Temple and Lehmann bounds for a sum of two powers in the s wave

In the continuum in three dimensions, H = −∇² + V(r) (ħ = 1, mass ½), with V(r) = r^(1/3) − 4/r. Bound the lowest level E with ℓ = 0, using N-term polynomials in r times r e^(−2r) or in r² times r e^(−1.25r²) as reduced radial functions. Errors are relative to the kinetic energy.

Bounds are rounded outwards (lower ones down, upper ones up), and Temple's parameter ρ is rounded down. Errors and the gap come from the printed numbers.

Temple's bound, E ≥ ⟨H⟩ − σ²/(ρ − ⟨H⟩) with σ² = ⟨H²⟩ − ⟨H⟩², follows from (H − E)(H − ρ) ≥ 0. It needs a ρ above ⟨H⟩ and no higher than the rest of this sector's spectrum. Interval arithmetic shows V ≥ 1.599 − 4.69/r. That Coulomb potential, a constant plus −b/r with b = 4.69, adds −b²/(2n + 2)² to that constant for n nodes. It therefore has its second level at 1.599 − (4.69/4)² ≈ 0.224, so take ρ = 0.2. For reference, node counting gives −3.13073142 < E < −3.13073141, with a kinetic energy near 4.28. The tables give the N-term Ritz upper bound, that state's variance and Temple bound, and Lehmann's lower bound. Brackets give errors from the middle of the node count's interval.

For u = r e^(−2r), Hu/u = r^(1/3) − 4. ⟨r^(1/3)⟩ ≈ 0.8750651, so ⟨H⟩ ≈ −3.1249349. The square is 16 − 8r^(1/3) + r^(2/3), so ⟨H²⟩ ≈ 16.000000 − 7.000521 + 0.796122 ≈ 9.795601 and σ² ≈ 0.030383. Temple subtracts 0.030383/3.3249 ≈ 0.009138.
With u normalized and ru added, the matrices of 1, H and H² are S ≈ [[1, 0.75], [0.75, 0.75]], H ≈ [[−3.12493, −2.27078], [−2.27078, −1.21001]] and G ≈ [[9.7956, 7.39605], [7.39605, 16.865]]. From the unrounded entries, Ritz's equation is λ² + 0.78689722λ − 7.3345763 ≈ 0. Lehmann's bound, the best Temple bound in the span, is the root below ρ of det(G − ρH − λ(H − ρS)), here λ² − 24.692840λ − 87.159761 ≈ 0.
N | Ritz | its σ² | its Temple bound | Lehmann
1 | −3.1249 (0.14%) | 0.0304 | −3.1341 (0.079%) | −3.1341 (0.079%)
2 | −3.13012 (0.014%) | 0.0387 | −3.142 (0.26%) | −3.1324 (0.039%)
3 | −3.130684 (0.0011%) | 0.00496 | −3.1322 (0.034%) | −3.13092 (0.0044%)
4 | −3.1307282 (0.000075%) | 0.000746 | −3.13096 (0.0053%) | −3.130772 (0.00095%)
6 | −3.13073124 (4.1×10⁻⁶%) | 0.000106 | −3.130764 (0.00076%) | −3.1307384 (0.00016%)
At N = 6 (0.1 s), the Ritz state's innermost 1% of probability carries 95% of σ², and its outermost 1% carries under 1%. The node count's ρ = 0.36 would take Lehmann's bound to −3.1307378 (0.00015%).

For u = r e^(−1.25r²), Hu/u = −4/r + 7.5 + r^(1/3) − 6.25r². ⟨1/r⟩ = √10/√π ≈ 1.784124, ⟨r^(1/3)⟩ ≈ 0.8743734 and ⟨r²⟩ = 3/5 = 0.6, so ⟨H⟩ ≈ −2.51212. The square is 16/r² − 60/r − 8/r^(2/3) + 56.25 + 15r^(1/3) + r^(2/3) + 50r − 93.75r² − 12.5r^(7/3) + 39.0625r⁴, so ⟨H²⟩ ≈ 80.0000 − 107.0474 − 11.3660 + 56.2500 + 13.1156 + 0.7821 + 35.6825 − 56.2500 − 7.2864 + 23.4375 ≈ 27.318 and σ² ≈ 21.007. Temple subtracts 21.007/2.7121 ≈ 7.746.
Adding r²u gives S ≈ [[1, 0.6], [0.6, 0.6]], H ≈ [[−2.51212, −1.52168], [−1.52168, −0.0119022]] and G ≈ [[27.3177, 8.13631], [8.13631, 11.6651]]. From the unrounded entries, Ritz's equation is λ² − 1.27851λ − 9.52341 ≈ 0. Lehmann's is λ² − 3.25128λ − 108.389 ≈ 0.
N | Ritz | its σ² | its Temple bound | Lehmann
1 | −2.51 (15%) | 21.0 | −10.26 (167%) | −10.26 (167%)
2 | −2.5122 (14%) | 20.85 | −10.20 (165%) | −8.92 (135%)
3 | −2.865 (6.2%) | 19.6 | −9.26 (143%) | −6.84 (87%)
4 | −2.88 (5.9%) | 20.35 | −9.49 (149%) | −6.49 (78%)
6 | −2.98 (3.5%) | 20.1 | −9.31 (144%) | −5.56 (57%)
8 | −3.02 (2.6%) | 19.67 | −9.13 (140%) | −5.02 (44%)
At N = 8 (0.2 s), the Ritz state's innermost 1% of probability carries 82% of σ², and its outermost 1% carries 1%.

With ρ = 0.2, the tables give at best −3.1307384 ≤ E ≤ −3.13073124, a gap of 0.00017%.